Making a bootstrap see the offset charge of a Cooper-pair box with Josephson energy −3 cos φ − 0.5 cos 3φ

An island has H = 4(n − g)² + V in units of e²/2C, with V = −3 cos φ − 0.5 cos 3φ and offset charge g = 0.5. The phase has period 2π, and n = −i d/dφ counts Cooper pairs, with no cut-off. Bound the ground energy E₀.

Bounds, including those on the charging energy, ε and the shift, are rounded outwards (lower ones down, upper ones up). Gaps and percentages come from the printed numbers.

The charging energy is 4n² − 4n + 1. With u = exp(iφ), n − g has the same commutators as n, so squares alone can't prove more than the ground energy at g = 0. But charges are integers, which makes P = n(n − 1) nonnegative.

Subtracting
  1.4n(n − 1)
leaves the charging energy 2.6n² − 2.6n + 1, which is at least 0.35 for all real n. Its offset can only raise the energy, so E₀ ≥ 0.35 + min ε, where ε is the local energy of any exp F under 2.6n² + V. Take
  F = 0.74 cos φ + 0.01 cos 3φ
  ∂F = −0.74 sin φ − 0.03 sin 3φ
  ε = −0.71305 − 1.076 cos φ + 0.65416 cos 2φ − 0.266 cos 3φ + 0.05772 cos 4φ + 0.00117 cos 6φ
A sum of squares proves ε ≥ −1.35, so E₀ ≥ −1. On the charge states −1, 0, 1, 2,
  H = [9, −1.5, 0, −0.25; −1.5, 1, −1.5, 0; 0, −1.5, 1, −1.5; −0.25, 0, −1.5, 9],
and the vector (0.16, 1, 1, 0.16) gives E₀ ≤ −0.737.

Level L imposes ⟨O†O⟩ ≥ 0 on products of up to L of V's exponentials, or up to L − 1 and one charge, and ⟨O†PO⟩ ≥ 0 on products of up to L − 1. The duals are checked exactly. The gap is the distance to the best upper bound, relative to the shift E₀(g) − E₀(0) ≈ 0.201.

L | free moments | lower bound without P | with P | gap | seconds
1 | 9 | −1.21 | −1.14 | 2.0 | 0.02
2 | 26 | −0.9494 | −0.7515 | 0.018 | 0.05
3 | 44 | −0.9488633 | −0.7477843 | 7.5×10⁻⁶ | 0.1

A trial state with |n| ≤ 30 gives E₀ ≤ −0.7477828. At g = 0, the last bound without P and a similar trial state put E₀(0) in [−0.9488633, −0.9488629], so the shift lies in [0.2010786, 0.2010805]. At level 2 the heaviest term with P is about 2.3 O†PO, with O ≈ 1 − 0.2u − 0.2u⁻¹, rounded to tenths and without any smaller terms.

kept at level 2 (selected cases) | lower bound | part of the full gain
no P | −0.9494 | 0%
only ⟨P⟩ ≥ 0 | −0.9061 | 21.9%
everything | −0.7515 | 100%

The last optimum without P has ⟨n⟩ = g and ⟨n(n − 1)⟩ = −0.076, which no integer charge allows.

As the offset varies:

g | E₀, from level 2 and a trial state
0.1 | [−0.9391, −0.9320]
0.2 | [−0.897, −0.885]
0.3 | [−0.836, −0.824]
0.4 | [−0.7780, −0.7698]